Magnetization curves of an Ising model on the stacked kagome lattice, with J₁, J₁′, J₂ and J₃

The infinite stacked kagome lattice consists of the integer points (x, y, z) with x and y not both even, with metric R² = x² + xy + y² + z². Each site has a spin σ = ±1, and H = Σ J σᵢσⱼ, counting each pair once, with couplings labelled by symmetry class.

class | R² | example | pairs per site
1 | 1 | (1,0,0) to (0,1,0), Δz = 0 | 2
1′ | 1 | (1,0,0) to (1,0,1), Δz = ±1 | 1
2 | 2 | (0,1,0) to (1,0,1) | 4
3 | 3 | (−1,0,0) to (0,1,0) | 2

Bound the least energy per site E₀ at each magnetization M from 0 to 1, for (J₁, J₁′, J₂, J₃) = (6, 2, 5, −2), (5, 1, 1, 1) and (8, 7, 1, 1).

With spatial averages M = ⟨σ⟩ and C = ⟨σᵢσⱼ⟩, the energy per site is E = 2J₁C₁ + J₁′C₁′ + 4J₂C₂ + 2J₃C₃. An inequality that holds in every state of a small cluster can be averaged over all the cluster's symmetry images. That makes it a linear constraint on these moments in any configuration, periodic or not. Below, a, b, c, … are the values on a cluster's sites, in order, and brackets give the classes of their pairs. Coexisting domains of two structures attain the chord between their points (M, E). Kanamori's method proves a chord to be E₀ by writing E minus the chord as a sum of nonnegative terms.

For (6, 2, 5, −2), E = 12C₁ + 2C₁′ + 20C₂ − 4C₃. A search of periodic cells suggests these structures, with moments (M, C₁, C₁′, C₂, C₃):
I: σ = −1 only where z ≡ 0 mod 2 (6-site cell); (0, 1, −1, −1, 1); E = −14
II: σ = −1 only where x − y ≡ 0 mod 3 (9-site cell); (1/3, −1/3, 1, −1/3, 1); E = −38/3
III: σ = −1 only where 2x − 2y + 3z ≡ 0 mod 6 (18-site cell); (2/3, 1/3, 1/3, 1/3, 1); E = 22/3
IV: σ = +1 everywhere; (1, 1, 1, 1, 1); E = 30

On the triangle a (1,0,0), b (0,1,0), c (1,1,1) [ab in class 1; ac, bc in 2], ⟨(a+b+c)²⟩ = 3 + 2C₁ + 4C₂ ≥ 1, as the sum is odd, so L₁ = 1 + C₁ + 2C₂ ≥ 0.
On the 6-site cluster a (1,0,0), b (0,1,0), c (1,1,0), d (1,0,1), e (0,1,1), f (1,1,1) [ab, ac, bc, de, df, ef in 1; ad, be, cf in 1′; ae, af, bd, bf, cd, ce in 2], ⟨(a+b+c+d+e+f−1)²⟩ = 7 − 12M + 12C₁ + 6C₁′ + 12C₂ ≥ 1, so L₂ = 1 − 2M + 2C₁ + C₁′ + 2C₂ ≥ 0.
Chord I–II is exact, as E − (4M − 14) = 8L₁ + 2L₂ + 4(1 − C₃) ≥ 0.
On (0,1,0), (1,0,1) [in class 2], L₃ = ⟨(1−a)(1−b)⟩ = 1 − 2M + C₂ ≥ 0.
On (1,0,0), (0,1,0) [in class 1], L₄ = ⟨(1−a)(1−b)⟩ = 1 − 2M + C₁ ≥ 0.
On the sites of L₂, ⟨(a+b+c+d+e+f−3)²⟩ = 15 − 36M + 12C₁ + 6C₁′ + 12C₂ ≥ 1, so L₅ = 7 − 18M + 6C₁ + 3C₁′ + 6C₂ ≥ 0.
Chord II–III is exact, as E − (60M − 98/3) = 16L₃ + 8L₄ + (2/3)L₅ + 4(1 − C₃) ≥ 0.
On (1,0,0), (1,0,1) [in class 1′], L₆ = ⟨(1−a)(1−b)⟩ = 1 − 2M + C₁′ ≥ 0.
Chord III–IV is exact, as E − (68M − 38) = 20L₃ + 12L₄ + 2L₆ + 4(1 − C₃) ≥ 0.

So in a field, with energy E − hM, M = 0 for 0 < h < 4, M = 1/3 for 4 < h < 60, M = 2/3 for 60 < h < 68 and M = 1 for h > 68. A linear program at fixed M also bounds E₀, starting from the range that the one-site moment leaves each term alone (Fréchet's inequalities). The table gives its bound at the M of I, II and III as larger clusters are admitted, and the worst gap there, relative to the 16 by which II beats a random arrangement with the same M, which has E = 10/3.

M | 0 | 1/3 | 2/3 | gap
each term alone (Fréchet) | −38 | −46/3 | 22/3 | 150%
plus L on ≤ 3 sites | −18 | −46/3 | 22/3 | 25%
plus L on ≤ 6 sites | −14 | −38/3 | 22/3 | 0

For (5, 1, 1, 1), E = 10C₁ + C₁′ + 4C₂ + 2C₃. The candidates are:
V: σ = −1 only at (0,1,0), (1,1,0), (0,1,1), with periods (2,0,0), (0,2,0), (0,0,2) (6-site cell); (0, −1/3, 1/3, −1/3, −1/3); E = −5
VI: σ = −1 only where x + y ≡ 0 mod 2 (3-site cell); (1/3, −1/3, 1, −1/3, −1/3); E = −13/3
VII: σ = −1 only at (0,1,0), with periods (2,0,0), (0,2,0), (0,0,2) (6-site cell); (2/3, 1/3, 1/3, 1/3, 1/3); E = 17/3
IV: M = 1, E = 17

On (1,−1,0), (−1,0,0), (0,1,0) [all pairs in class 3], (a+b+c)² ≥ 1 gives L₇ = 1 + 3C₃ ≥ 0.
On (1,0,0), (0,1,0), (1,1,0) [all pairs in class 1], (a+b+c)² ≥ 1 gives L₈ = 1 + 3C₁ ≥ 0.
Chord V–VI is exact, as E − (2M − 5) = L₁ + L₂ + (2/3)L₇ + (7/3)L₈ ≥ 0.
On (−1,0,0), (0,1,0) [in class 3], L₉ = ⟨(1−a)(1−b)⟩ = 1 − 2M + C₃ ≥ 0.
Chord VI–VII is exact, as E − (30M − 43/3) = 2L₃ + 8L₄ + (1/3)L₅ + 2L₉ ≥ 0.
Chord VII–IV is exact, as E − (34M − 17) = 4L₃ + 10L₄ + L₆ + 2L₉ ≥ 0.
So M = 0 for 0 < h < 2, M = 1/3 for 2 < h < 30, M = 2/3 for 30 < h < 34 and M = 1 for h > 34.

For (8, 7, 1, 1), E = 16C₁ + 7C₁′ + 4C₂ + 2C₃. The candidates are:
VIII: σ = −1 only where x + z ≡ 0 mod 2 (6-site cell); (0, −1/3, −1, 1/3, −1/3); E = −35/3
IX: σ = −1 only at (1,0,−1), (0,1,0), (1,1,1), (1,0,2), (1,1,3), with periods (2,0,0), (0,2,0), (0,0,5) (15-site cell); (1/3, −1/3, −1/3, 1/3, −1/3); E = −7
VII: M = 2/3, E = 29/3
IV: M = 1, E = 29

Chord VIII–IX is exact, as E − (14M − 35/3) = 2L₂ + 5L₆ + (2/3)L₇ + 4L₈ ≥ 0.
Chord IX–VII is exact, as E − (50M − 71/3) = 12L₄ + (2/3)L₅ + 5L₆ + 2L₉ ≥ 0.
Chord VII–IV is exact, as E − (58M − 29) = 4L₃ + 16L₄ + 7L₆ + 2L₉ ≥ 0.
So M = 0 for 0 < h < 14, M = 1/3 for 14 < h < 50, M = 2/3 for 50 < h < 58 and M = 1 for h > 58. At M = 0 the linear program's bound, with Fréchet's inequalities always kept, drops from −35/3 to −43/3 without L₂, −13 without L₇ and −59/3 without L₈. No other single L matters there.

The searches whose results were kept took 0.02 s, with candidate clusters and inequalities already listed.